Bounds on the spin states of ions of spin 1/2 and 1 joined by a ligand at 90°

The cluster has five orbitals and seven electrons, with model parameters in eV:
- ion A: orbital d₁ at ε = −4; U = 6
- ligand L: orbitals x and y at ε = −6; U = 3, J = 0.6
- ion B: orbitals d₁ and d₂ at ε = −8; U = 6, J = 1
Each atom has Σ εᵢnᵢ + U Σ nᵢ↑nᵢ↓, plus Kanamori's (U − 5J/2)nᵢnⱼ − 2J Sᵢ·Sⱼ + J(c†ᵢ↑c†ᵢ↓cⱼ↓cⱼ↑ + h.c.) for each pair of its orbitals. The hopping −t Σσ (c†ᵢσ cⱼσ + h.c.) has t = 0.42 for A(d₁)–L(x), A(d₁)–L(y) and B(d₁)–L(y); t = −0.42 for B(d₁)–L(x).

E(S) is this finite model's lowest energy with total spin S, measured from −29 eV, the rounded minimum without hopping. Which spin is lowest, and how much of the Hilbert space does a proof need?

Bounds are rounded outwards (lower ones down, upper ones up, after a tiny safety margin that can shift even round values). Unless stated otherwise, differences and percentages come from the printed numbers, and those marked ≤ are rounded up.

Write n(s) for an atom with n electrons and spin s. The atomic multiplets used below are
- A: 0(0) at 0; 1(1/2) at −4; 2(0) at −2
- L: 2(1) at −10.8; 2(0) at −9.6 and −8.4; 3(1/2) at −12; 4(0) at −12
- B: 1(1/2) at −8; 2(1) at −13; 2(0) at −11; 3(1/2) at −11

Sort the states of spin S into classes by the multiplet on each atom. If a state's parts have lengths xₖ, then ⟨H⟩ ≥ Σ fₖxₖ² − 2Σ τₖₗxₖxₗ, where fₖ is class k's atomic energy and τₖₗ, for l < k, is the norm of the hopping between two classes. So this comparison matrix's lowest eigenvalue bounds E(S) from below. H also conserves the parity of the electron count in each of {A(d₁), L(x), L(y), B(d₁)} and B(d₂), so each parity sector can have its own matrix, and E(S) is at least the least of their bounds. Numerically a lowest state lies in (even, odd) for S = 1/2 and 3/2. There the matrix has 10 classes for S = 1/2 and four classes for S = 3/2.

class | A L B | f | τ to earlier rows, S = 1/2 | τ to earlier rows, S = 3/2 | x² at the bound, S = 3/2 | true weight
1 | 1(1/2) 4(0) 2(1) | 0 | – | – | 0.869 | 0.869
2 | 1(1/2) 3(1/2) 3(1/2) | 2 | 0.594 to 1 | 0.594 to 1 | 0.064 | 0.064
3 | 1(1/2) 4(0) 2(0) | 2 | 0.594 to 2 | no such state | – | –
4 | 2(0) 3(1/2) 2(1) | 2 | 0.594 to 1 | 0.594 to 1 | 0.064 | 0.064
5 | 2(0) 3(1/2) 2(0) | 4 | 0.594 to 3 | no such state | – | –
6 | 2(0) 2(1) 3(1/2) | 5.2 | 0.594 to 2, 0.297 to 4, 0.514 to 5 | 0.594 to 2, 0.594 to 4 | 0.003 | 0.003
7 | 0(0) 4(0) 3(1/2) | 6 | 0.840 to 2 | no such state | – | –
8 | 2(0) 2(0) 3(1/2) | 6.4 | 0.594 to 2, 0.514 to 4, 0.297 to 5 | no such state | – | –
9 | 2(0) 4(0) 1(1/2) | 7 | 0.727 to 4, 0.420 to 5 | no such state | – | –
10 | 2(0) 2(0) 3(1/2) | 7.6 | 0.594 to 2, 0.514 to 4, 0.297 to 5 | no such state | – | –

With their entries unrounded, the matrices' lowest eigenvalues are at least −0.36466 and −0.32163. Next, keep all states below a cut in f. Alone they give an upper bound. Keeping their coupling to the rest, whose own block is replaced by floors from its comparison matrix, gives a lower bound. For S = 3/2 the cuts keep 1, 7, 9 and 10 of 10 states. The last row is a verified diagonalization, and the others took 0.1 s in all.

method | E(1/2) | E(3/2)
classes by charge alone | ≥ −0.5039 | ≥ −0.3244
classes by multiplet | ≥ −0.3852 | ≥ −0.3244
classes by multiplet and parity | ≥ −0.3647 | ≥ −0.3217
cut at 1 eV | [−0.365, 0.001] | [−0.322, 0.001]
cut at 3 eV | [−0.3200, −0.3059] | [−0.3217, −0.3059]
cut at 6 eV | [−0.3195, −0.3099] | [−0.3217, −0.3216]
cut at 10 eV | [−0.3195, −0.3194] | [−0.3217, −0.3216]
all states | [−0.31947, −0.31946] | [−0.32163, −0.32162]

For S = 3/2 the multiplet bound in the sector shown is tight to 10⁻⁶ eV before rounding. The ground state is a quartet, and the doublet is 2.15 to 2.17 meV higher. Given its upper bound, the rows down to the cut at 3 eV already exclude the other spin shown. Comparing the bounds by multiplet and parity with each other would wrongly favour S = 1/2.

With every hopping scaled, the bound by multiplet and parity and a numerical eigenvector give these brackets.

factor | E(1/2) | E(3/2) | width/|E(3/2)|
0.25 | [−0.02211, −0.02188] | [−0.02191, −0.02190] | ≤0.05%
0.5 | [−0.0891, −0.0857] | [−0.08595, −0.08594] | ≤0.02%
1.5 | [−0.834, −0.656] | [−0.66351, −0.66350] | ≤0.01%
2 | [−1.467, −1.059] | [−1.07508, −1.07507] | ≤0.01%